Relaxation rate of a facilitated spin chain with a softened constraint

In equilibrium the sites of an infinite chain independently hold 0 or 1, with probabilities 1/3 and 2/3. Site i is redrawn at rate 1 if at least one of the sets {i + 2} and {i + 3} holds only 1's, and at rate 1/10 otherwise. Bound the generator's gap Δ.

All bounds are rounded outwards (lower ones down, upper ones up). The percentage width comes from the printed bounds, as does the percentage after “at least”, which is rounded down.

Minus the generator is H = Σhᵢ, where hᵢ = g(1 − average over site i), and the rate g depends on the context, which is written with a dot for that site. Comparison with independent sites gives Δ ≥ 1/10.

On 2 free sites (in parentheses) between fixed ones, the nonzero blocks of H are
(00,01,10,11)000: [[4,−2,−2,0], [−1,3,0,−2], [−1,0,3,−2], [0,−1,−1,2]]/30, eigenvalues 0, 1/10 (×2), 1/5
(00,01,10,11)001 (and 1 more with this spectrum): [[22,−20,−2,0], [−10,12,0,−2], [−1,0,21,−20], [0,−1,−10,11]]/30, eigenvalues 0, 1/10, 1, 11/10
(00,01,10,11)010 (and 4 more with this spectrum): [[4,−2,−2,0], [−1,3,0,−2], [−1,0,3,−2], [0,−1,−1,2]]/3, eigenvalues 0, 1 (×2), 2

On 3 free sites, the slowest blocks of H are
(000,001,010,011,100,101,110,111)000: [[6,−2,−2,0,−2,0,0,0], [−1,23,0,−2,0,−20,0,0], [−1,0,5,−2,0,0,−2,0], [0,−1,−1,22,0,0,0,−20], [−1,0,0,0,5,−2,−2,0], [0,−10,0,0,−1,13,0,−2], [0,0,−1,0,−1,0,4,−2], [0,0,0,−10,0,−1,−1,12]]/30, characteristic polynomial x(10x − 1)²(5x − 1)(100x² − 120x + 17)(10x² − 14x + 3), eigenvalues 0, 1/10 (×2), (6 − √19)/10, 1/5, (7 − √19)/10, …
(000,001,010,011,100,101,110,111)001: [[24,−20,−2,0,−2,0,0,0], [−10,32,0,−2,0,−20,0,0], [−1,0,23,−20,0,0,−2,0], [0,−1,−10,31,0,0,0,−20], [−1,0,0,0,23,−20,−2,0], [0,−10,0,0,−10,22,0,−2], [0,0,−1,0,−1,0,22,−20], [0,0,0,−10,0,−1,−10,21]]/30, eigenvalues 0, 1/10, 1/2, 3/5, 1, …

A short certificate, checked exactly, is M = 0.3{h₁,h₂} + 0.7{h₃,h₄} + 0.5{h₁,h₃} + 0.5{h₂,h₄} + {h₁,h₄} + ΣᵢΣ_P aᵢ(P) g(P) Pᵢ ≥ 0, where h = Σg(P) P, with one projector P for each context:
context | g | a₁, a₂, a₃, a₄ | g − Σa
·000 | 1/10 | −0.2, −0.12, −0.07, 0.13 | 0.36
·001 | 1 | 0.7, −0.05, −0.25, 0.24 | 0.36
·010 | 1 | 0.1, 0.3, 0.05, 0.19 | 0.36
·011 | 1 | 0.4, 0.2, −0.2, 0.24 | 0.36
·100 | 1/10 | −0.22, −0.12, 0.07, 0.01 | 0.36
·101 | 1 | 0.48, −0.04, 0.19, 0.01 | 0.36
·110 | 1 | 0.3, 0.3, 0, 0.04 | 0.36
·111 | 1 | 0.35, 0.1, 0.15, 0.04 | 0.36
The anticommutators have total weight 1 at each distance up to 3, as in H², and farther terms commute and have products ≥ 0. So the translates of M add up to at most H² − 0.36H, and Δ ≥ 0.36.

Upper bounds. A test function Σₓe^(ikx)uₓ gives Δ ≤ f/S, its Dirichlet form over its variance, per site. Below, [w] is 1 where the string w occurs and 0 elsewhere. For u = [0] at k = 0, f sums probability × rate × |change|² over one direction of each move that contributes: (1→0)000 2/81 × 1/30 × 1; (1→0)001 4/81 × 1/3 × 1; (1→0)01 4/27 × 1/3 × 1; (1→0)100 4/81 × 1/30 × 1; (1→0)101 8/81 × 1/3 × 1; (1→0)11 8/27 × 1/3 × 1. S is the Fourier sum of the covariances at all distances, and both come from unrounded values. The best few distinct bounds from each length of string, with k the best multiple of π/2 or π/3 for each u:
u | mean | covariance at distance 0, 1, … | k | S | f | Δ ≤
[0] | 1/3 | 2/9 | 0 | 2/9 | 1/5 | 9/10
[01] | 2/9 | 14/81, −4/81 | π | 22/81 | 13/45 | 117/110
[11] | 4/9 | 20/81, 8/81 | 0 | 4/9 | 4/9 | 1
[010] | 2/27 | 50/729, −4/729, 8/729 | π | 74/729 | 85/729 | 85/74
[101] | 4/27 | 92/729, −16/729, 8/729 | π | 140/729 | 746/3645 | 373/350
[1100] | 4/81 | 308/6561, −16/6561, −16/6561, −16/6561 | π/3 | 340/6561 | 428/6561 | 107/85
[00000] | 1/243 | 242/59049, 80/59049, 26/59049, 8/59049, … | 0 | 158/19683 | 667/59049 | 667/474
[000000] | 1/729 | 0.00137, 0.000455, 80/531441, 26/531441, … | 0 | 0.00272 | 0.00395 | 1.46
Optimizing u on 2, 3, 7, 9 sites (2, 4, 64, 256 parameters, 0.4 s) gives Δ ≤ 9/10, 0.876, 0.758, 0.756.

Lower bounds. Let εₘ be the least nonzero level of m consecutive terms with the worst fixed boundary. Terms more than 3 apart commute, so their products are ≥ 0, and ‖h‖ ≤ 1. Squaring the block and adding its translates, as Knabe did, then gives Δ ≥ (mεₘ − 3²)/(m − 3), which no length below makes positive. More flexibly, a semidefinite program makes Σᵢⱼhᵢhⱼ/(m − |i − j|) − γΣhᵢ/m + Y⊗1 − 1⊗Y ≥ 0 on the block, where Y acts on the excited states of m − 1 terms, within each class of strings that they connect. Over all translates Y cancels and only distant products are missing, so H² ≥ γH and Δ ≥ γ.
m | largest matrix | εₘ ≥ | that boundary | unknowns in Y | γ | seconds
4 | 16 | 1/10 | …000 | 224 | 0.418 | 0.07
5 | 32 | 1/10 | …000 | 960 | 0.532 | 0.5
6 | 64 | 1/10 | …000 | 3968 | 0.658 | 12
7 | 128 | 0.099999 | …000 | – | not run | 0.06
8 | 256 | 0.099999 | …000 | – | not run | 0.3

What mattered at m = 5. Each version of that inequality is limited by a worst block state (uncertified), whose products at distance 0, 1, … add up to about the best γ, in units of its energy. With Y = 0 it has ≈0, ≈0, ≈0, 50, 50% of its energy on successive terms (averaged over degenerate states), whereas Y forces equal shares.
version | % of its energy in the leading contexts | products by distance | γ
Y = 0 | ·100: 58, ·000: 42 | 0.1000, ≈0, ≈0, ≈0, ≈0 | 0.0999
no products beyond distance 3 | ·000: 86, ·010: 5, ·100: 4, ·001: 2, the rest: 3 | 0.192, 0.119, 0.050, 0.070 | 0.431
full | ·000: 72, ·010: 12, ·100: 6, ·110: 6, the rest: 4 | 0.295, 0.102, −0.028, 0.075, 0.089 | 0.532

So 0.658 ≤ Δ ≤ 0.756, a width of 13% of the upper bound. The level ε₈ ≤ 0.100001, with ≈0, ≈0, ≈0, ≈0, ≈0, ≈0, 50, 50% of its energy on successive terms (averaged over its degenerate states), lies at least 84% below Δ: the ends put it inside the bulk gap.